The curvature of the energy in N for hard-core bosons on a graph of five sites and seven bonds

The bonds ⟨ij⟩ are 1–2, 1–3, 2–3, 2–4, 2–5, 3–4, 3–5. N bosons, at most one to a site, have H = Σ [V nᵢnⱼ − t(bᵢ†bⱼ + bⱼ†bᵢ)]. With E(N) the lowest eigenvalue, is G = E(N + 1) + E(N − 1) − 2E(N) positive?
  (a) N = 2; t = 3 on 2–3 and 1 elsewhere; V = −4 on 2–3 and 2 elsewhere
  (b) N = 2; t = 3; V = 8
  (c) N = 2; t = 1; V = −4

Bounds are rounded outwards (lower ones down, upper ones up). Percentages come from the rounded numbers as printed.

(a) Take N = 1. No off-diagonal element is positive, so by Perron–Frobenius some ground state is nonnegative and has every symmetry. Up to the site permutations (1 4 5), (1 4) and (2 3), the amplitudes (with their weights) are ψ₁ on 10000 (3), ψ₂ on 01000 (2). The weight w counts the configurations that share an amplitude. H is symmetric for the squared norm Σ wψ², and ⟨H⟩ = Σ wψ(Hψ)/Σ wψ². On the amplitudes, H acts as
  (Hψ)₁ = −2ψ₂
  (Hψ)₂ = −3ψ₁ − 3ψ₂
For any positive ψ, the lowest level is a weighted average of the entry-by-entry ratios Hψ/ψ, as the overlap of ψ with that nonnegative ground state shows. So the least ratio is a lower bound (Barta), while ⟨H⟩ is an upper bound. ψ = (11, 24) gives Hψ = (−48, −105), with ratios of about −4.36, −4.375. The least gives E(1) ≥ −35/8 = −4.375, and ⟨H⟩ = (−1584 − 5040)/(363 + 1152) = −2208/505 ≤ −4.3722.

Take N = 2. The amplitudes (with their weights) are ψ₁ on 11000 (6), ψ₂ on 10010 (3), ψ₃ on 01100 (1). Now
  (Hψ)₁ = −ψ₁ − 2ψ₂ − ψ₃
  (Hψ)₂ = −4ψ₁
  (Hψ)₃ = −6ψ₁ − 4ψ₃
ψ = (10, 7, 34) gives Hψ = (−58, −40, −196), with ratios of about −5.8, −5.71, −5.76. The least gives E(2) ≥ −29/5 = −5.8, and ⟨H⟩ = (−3480 − 840 − 6664)/(600 + 147 + 1156) ≤ −5.7719.

Take N = 3. The amplitudes (with their weights) are ψ₁ on 11100 (3), ψ₂ on 11010 (6), ψ₃ on 10011 (1). Now
  (Hψ)₁ = −4ψ₂
  (Hψ)₂ = −2ψ₁ + ψ₂ − ψ₃
  (Hψ)₃ = −6ψ₂
ψ = (22, 18, 33) gives Hψ = (−72, −59, −108), with ratios of about −3.27, −3.28, −3.27. The least gives E(3) ≥ −59/18 ≥ −3.2778, and ⟨H⟩ = (−4752 − 6372 − 3564)/(1452 + 1944 + 1089) = −4896/1495 ≤ −3.2749.

Hence G ≥ −3.2778 − 4.375 − 2·(−5.7719) = 3.891 and G ≤ −3.2749 − 4.3722 − 2·(−5.8) = 3.9529, a range of 1.6% of the uncertified numerical value 3.897. So G > 0, and at any chemical potential μ strictly between −1.3969 and 2.4941, E − μN is lower at N = 2 than at 1 or 3.

(b) Take N = 1. Up to the site permutations (1 4 5), (1 4) and (2 3), the amplitudes (with their weights) are ψ₁ on 10000 (3), ψ₂ on 01000 (2). Now
  (Hψ)₁ = −6ψ₂
  (Hψ)₂ = −9ψ₁ − 3ψ₂
ψ = (2, 3) gives Hψ = (−18, −27), and the ratios are all equal, so E(1) = −9.

Take N = 2. The amplitudes (with their weights) are ψ₁ on 11000 (6), ψ₂ on 10010 (3), ψ₃ on 01100 (1). Now
  (Hψ)₁ = 5ψ₁ − 6ψ₂ − 3ψ₃
  (Hψ)₂ = −12ψ₁
  (Hψ)₃ = −18ψ₁ + 8ψ₃
ψ = (20, 31, 23) gives Hψ = (−155, −240, −176), with ratios of about −7.75, −7.74, −7.65. The least gives E(2) ≥ −31/4 = −7.75, and ⟨H⟩ = (−18600 − 22320 − 4048)/(2400 + 2883 + 529) ≤ −7.7370.

Take N = 3. The amplitudes (with their weights) are ψ₁ on 11100 (3), ψ₂ on 11010 (6), ψ₃ on 10011 (1). Now
  (Hψ)₁ = 24ψ₁ − 12ψ₂
  (Hψ)₂ = −6ψ₁ + 13ψ₂ − 3ψ₃
  (Hψ)₃ = −18ψ₂
ψ = (4, 8, 37) gives Hψ = (0, −31, −144), with ratios of about 0, −3.875, −3.89. The least gives E(3) ≥ −144/37 ≥ −3.8919, and ⟨H⟩ = (−1488 − 5328)/(48 + 384 + 1369) = −6816/1801 ≤ −3.7845.

Hence G ≥ −3.8919 − 9 − 2·(−7.737) = 2.5821 and G ≤ −3.7845 − 9 − 2·(−7.75) = 2.7155, a range of 5.0% of the numerical value 2.674. So G > 0, and at any chemical potential μ strictly between 1.263 and 3.8451, E − μN is lower at N = 2 than at 1 or 3.

(c) Take N = 1. Up to the site permutations (1 4 5), (1 4) and (2 3), the amplitudes (with their weights) are ψ₁ on 10000 (3), ψ₂ on 01000 (2). Now
  (Hψ)₁ = −2ψ₂
  (Hψ)₂ = −3ψ₁ − ψ₂
ψ = (2, 3) gives Hψ = (−6, −9), and the ratios are all equal, so E(1) = −3.

Take N = 2. The amplitudes (with their weights) are ψ₁ on 11000 (6), ψ₂ on 10010 (3), ψ₃ on 01100 (1). Now
  (Hψ)₁ = −5ψ₁ − 2ψ₂ − ψ₃
  (Hψ)₂ = −4ψ₁
  (Hψ)₃ = −6ψ₁ − 4ψ₃
ψ = (19, 10, 31) gives Hψ = (−146, −76, −238), with ratios of about −7.68, −7.6, −7.68. The least gives E(2) ≥ −146/19 ≥ −7.6843, and ⟨H⟩ = (−16644 − 2280 − 7378)/(2166 + 300 + 961) ≤ −7.6749.

Take N = 3. The amplitudes (with their weights) are ψ₁ on 11100 (3), ψ₂ on 11010 (6), ψ₃ on 10011 (1). Now
  (Hψ)₁ = −12ψ₁ − 4ψ₂
  (Hψ)₂ = −2ψ₁ − 9ψ₂ − ψ₃
  (Hψ)₃ = −6ψ₂
ψ = (35, 16, 7) gives Hψ = (−484, −221, −96), with ratios of about −13.83, −13.81, −13.71. The least gives E(3) ≥ −484/35 ≥ −13.8286, and ⟨H⟩ = (−50820 − 21216 − 672)/(3675 + 1536 + 49) ≤ −13.8228.

Hence G ≥ −13.8286 − 3 − 2·(−7.6749) = −1.4788 and G ≤ −13.8228 − 3 − 2·(−7.6843) = −1.4542, a range of 1.7% of the numerical value −1.473. So G < 0, and N = 2 minimizes E − μN at no chemical potential μ.